Certified correlations of the spin-(1, ½, ½) Heisenberg bond-alternating diamond chain

Each cell n ∈ ℤ has spins aₙ, bₙ and cₙ of lengths 1, ½ and ½ (ħ = 1), and

H = Σₙ [aₙ·bₙ + aₙ·cₙ + 0.5 (bₙ·aₙ₊₁ + cₙ·aₙ₊₁) + 0.25 bₙ·cₙ].

Bound the mean of O = cₙ·bₙ₊₁, averaged over n, in every ground state, and then other correlations.

Bounds, including those on probabilities, are rounded outwards (lower ones down, upper ones up). Widths and probabilities come from the printed bounds.

The spectrum of O runs from −0.75 to 0.25. A matrix-product state of bond dimension χ = 48 has energy at most U = −2.1264 per cell. A ground state of H is a trial state for H + tΣₙO, so if that operator's energy is at least L(t), then t⟨O⟩ ≥ L(t) − U.

For t = 0.5, that operator is the sum of the translates of

K = 0.35 a₁·b₁ + 0.65 a₂·b₂ + 0.1 a₁·c₁ + 0.9 a₂·c₂ + 0.4 b₁·a₂ + 0.1 b₂·a₃ + 0.35 c₁·a₂ + 0.15 c₂·a₃ + 0.35 b₁·c₁ − 0.1 b₂·c₂ + 0.5 c₁·b₂.

The lowest sectors of K begin at −2.038 for total spin 0, −2.0939 for 1 and −2.0935 for 2. So ⟨O⟩ ≥ (−2.094 + 2.1264)/0.5 ≥ 0.064.

For t = −2, take

K = 0.1 a₁·b₁ + 0.9 a₂·b₂ + 0.6 a₁·c₁ + 0.4 a₂·c₂ + 0.1 b₁·a₂ + 0.4 b₂·a₃ + 0.4 c₁·a₂ + 0.1 c₂·a₃ − 0.3 b₁·c₁ + 0.55 b₂·c₂ − 2 c₁·b₂.

The lowest sectors of K begin at −2.393 for total spin 0, −2.606 for 1 and −2.374 for 2. So ⟨O⟩ ≤ (−2.606 + 2.1264)/(−2) ≤ 0.240.

Averaged over translations, any state's density matrix on the consecutive sites a₁, b₁, c₁, a₂, b₂, c₂, a₃, b₃, c₃ (written a₁…c₃) has equal marginals on its first and last six spins. Minimizing the energy over all such matrices, at round values of t picked with hindsight from the optimization below, gives:

t | L(t) | ⟨O⟩
−10 | −4.540 | ≤ 0.242
−5 | −3.315 | ≤ 0.238
−2 | −2.604 | ≤ 0.239
0.5 | −2.090 | ≥ 0.072
1 | −2.029 | ≥ 0.097
2 | −2.228 | ≥ −0.051

With t optimized for each side, and shown rounded, the interval closes as follows. Each row rests on separate certificates, which are not printed. At infinite t, H drops out, which leaves a bound on O alone, such as an end of its spectrum. Widths are fractions of the operator's spectral range.

best cluster tried of each length, by L(0) | L(0) | best t (lower, upper) | ⟨O⟩ | width | time
b₁…c₂ | −2.261 | 0.80, −∞ | 0.024 to 0.25 | 23% | 0.08 s
a₁…c₂ | −2.261 | 0.90, −∞ | 0.051 to 0.25 | 20% | 0.2 s
a₁…a₃ | −2.177 | 0.68, −3.3 | 0.084 to 0.237 | 15% | 0.4 s
b₁…c₃ | −2.177 | 0.865, −3.2 | 0.100 to 0.237 | 14% | 0.4 s
a₁…c₃ | −2.177 | 0.94, −3.3 | 0.101 to 0.237 | 14% | 1 s

Without any U, a₁…c₃ allows −0.75 to 0.25; with U = −1.437 (χ = 1), −0.396 to 0.25; with U = −1.926 (χ = 2), −0.089 to 0.25; with U = −2.098 (χ = 4), 0.071 to 0.244.

The same method bounds other means. The last two columns, from the density matrix that gives L(0) and from the trial state, are uncertified.

operator | spectral range | proved on a₁…c₃ | width | at L(0) | trial state
aₙ·bₙ | 1.5 | −0.975 to −0.690 | 19% | −0.870 | −0.892
bₙ·aₙ₊₁ | 1.5 | −0.729 to −0.241 | 33% | −0.500 | −0.405
bₙ·cₙ | 1 | 0.223 to 0.25 | 2.7% | 0.250 | 0.250
cₙ·bₙ₊₁ | 1 | 0.101 to 0.237 | 14% | 0.188 | 0.158
aₙ·aₙ₊₁ | 3 | 0.465 to 0.928 | 15% | 0.751 | 0.634
aₙ·bₙ₊₁ | 1.5 | −0.576 to −0.175 | 27% | −0.381 | −0.321
cₙ·aₙ₊₂ | 1.5 | −0.576 to −0.081 | 33% | −0.381 | −0.177
cₙ·bₙ₊₂ | 1 | 0.020 to 0.237 | 22% | 0.188 | 0.087
aₙ·aₙ₊₂ | 3 | 0.139 to 0.928 | 26% | 0.751 | 0.349

These averages over n have consequences. The spins aₙ and bₙ are entangled for at least some n, as −0.69 < −0.5, the limit for separable states. The spins bₙ and aₙ₊₁ add up to ½ with mean probability 49.4 to 82.0%. The term 0.25 bₙ·cₙ has a positive mean energy, at least 0.055.